Enclosing the natural occupation numbers of isodiazene

Isodiazene, H₂NN, is planar (yz), with N–N′ in that order along the twofold axis z. It has N–H = 1.06 Å, N–N′ = 1.21 Å and ∠HNN′ = 125°. Ĥ is the Coulomb Hamiltonian of 10 electrons (6 more are frozen) in 9 orbitals: 4a₁² 1b₂² 5a₁² 1b₁² 2b₂² of Hartree–Fock (RHF) in cc-pVDZ, and the 4 virtual combinations closest to the STO-3G space. Its rounded integrals define a finite-basis problem, not the continuum one. Energies are in mEh, with totals counted from E(RHF) = −109.974 Eh. The Fock levels are 4a₁ −936 (52% on N), 1b₂ −730 (56% on N), 5a₁ −573 (83% on N′), 1b₁ −537 (75% on N), 2b₂ −346 (82% on N′), 2b₁ 255 (75% on N′), 6a₁ 460 (61% on H), 3b₂ 574 (52% on H) and 7a₁ 903 (52% on N′). Percentages are uncertified weights of orbitals on sets of like atoms and, below, of vectors in excitations i → a of the RHF determinant (only the largest are listed).

ψ is the lowest of 1408 ¹A₁ states (in C₂v), and n₁ ≥ … ≥ n₉ are the eigenvalues of its spin-summed one-electron density matrix. Given sharp floors L under its energy and β under the next level, bound them from the energies E and occupations of trial states φ: configuration interaction with at most a given number of unpaired electrons, the seniority. Bounds are rounded outwards. Widths are taken from the printed bounds; other table entries, intermediate steps and diagnostics use unrounded values.

As an exception, sums of occupations come from their rounded bounds. The margin (±) from Weyl's inequality is rounded up.

The second ¹A₁ level (89% 2b₂² → 2b₁²), rounded down, is β = 215. A verified Cholesky factorization of Ĥ − β plus a rank-one term proves that only ψ lies below it (this step needs the whole matrix, and is not timed below). A converged Temple bound gives L ≈ −100.926. By Eckart, the angle between φ and ψ has sin²θ ≤ (E − L)/(β − L). Half of any orbital's occupation is a probability, sin²α, and no measurement separates two states by more than their angle, so α moves by at most θ. By min–max this holds for each n_k.

Seniority 4 lies 0.83091 above L, so θ ≤ arcsin √(0.83091/315.926) ≈ 0.05131. Its n₆ = 0.0606 has α = 0.1750, so ψ's lies between 2 sin²(0.1750 − θ) and 2 sin²(0.1750 + θ), in [0.030, 0.101]. Its n₅ = 1.9536 has α = 1.4179, so ψ's lies between 2 sin²(1.4179 − θ) and 2 sin²(1.4179 + θ), in [1.917, 1.980]. Weyl's inequality with the trace distance gives only n₆ = 0.0606 ± 0.103, which does not even prove it positive. The last column divides by the uncertified true n₆ = 0.0614.
φ | dimension | ms to find φ | E − L | θ ≤ | true θ (uncertified) | n₅ of φ | of ψ | n₆ of φ | of ψ | width/n₆
RHF | 1 | <0.1 | 101 | 0.601 | 0.28 | 2 | [1.361, 2] | 0 | [0, 0.639] | 10
seniority 0 | 126 | 1 | 58.2 | 0.444 | 0.21 | 1.9697 | [1.423, 2] | 0.0440 | [0, 0.624] | 10
seniority 2 | 476 | 12 | 47.0 | 0.396 | 0.18 | 1.9616 | [1.480, 2] | 0.0542 | [0, 0.567] | 9.2
seniority 4 | 1036 | 110 | 0.831 | 0.0514 | 0.019 | 1.9536 | [1.917, 1.980] | 0.0606 | [0.030, 0.101] | 1.2
seniority 6 | 1366 | 230 | 0.185 | 0.0243 | 0.0075 | 1.9528 | [1.936, 1.967] | 0.0613 | [0.045, 0.080] | 0.57

With seniority 6's θ ≤ 0.0243:
occupation | φ's natural orbital | in φ | α | in ψ
n₁ | 52% 2b₂ | 1.9850 | 1.4840 | [1.975, 1.993]
n₂ | 75% 4a₁ | 1.9842 | 1.4818 | [1.974, 1.992]
n₃ | 75% 5a₁ | 1.9746 | 1.4579 | [1.962, 1.985]
n₄ | 52% 1b₂ | 1.9716 | 1.4513 | [1.958, 1.982]
n₅ | 100% 1b₁ | 1.9528 | 1.4165 | [1.936, 1.967]
n₆ | 100% 2b₁ | 0.0613 | 0.1760 | [0.045, 0.080]
n₇ | 100% 3b₂ | 0.0304 | 0.1236 | [0.019, 0.044]
n₈ | 97% 6a₁ | 0.0245 | 0.1110 | [0.015, 0.037]
n₉ | 97% 7a₁ | 0.0156 | 0.0884 | [0.008, 0.026]

The weak occupations, from n₆ on, add up to [0.08, 0.19], while 10 less the others gives [0.08, 0.20]. Between 0.02 and 1.98, a common rule for choosing active orbitals, lie n₅ to n₆, and 7 others remain undecided. Lowering L by 0.1 would widen n₆ to [0.042, 0.084], by 1 to [0.026, 0.111] and by 10 to [0, 0.240].

Varying N–N′, with new orbitals, seniority 6 gives:
N–N′ | E − L | β − L | θ ≤ | n₅ of φ | of ψ | n₆ of φ | of ψ
1.10 Å | 0.133 | 407 | 0.0181 | 1.9592 (1b₁) | [1.948, 1.969] | 0.0515 (2b₁) | [0.040, 0.064]
1.21 Å | 0.185 | 316 | 0.0243 | 1.9528 (1b₁) | [1.936, 1.967] | 0.0613 (2b₁) | [0.045, 0.080]
1.30 Å | 0.220 | 260 | 0.0292 | 1.9469 (1b₁) | [1.926, 1.965] | 0.0705 (2b₁) | [0.050, 0.094]
1.50 Å | 0.244 | 176 | 0.0373 | 1.9277 (1b₁) | [1.897, 1.953] | 0.0994 (2b₁) | [0.069, 0.135]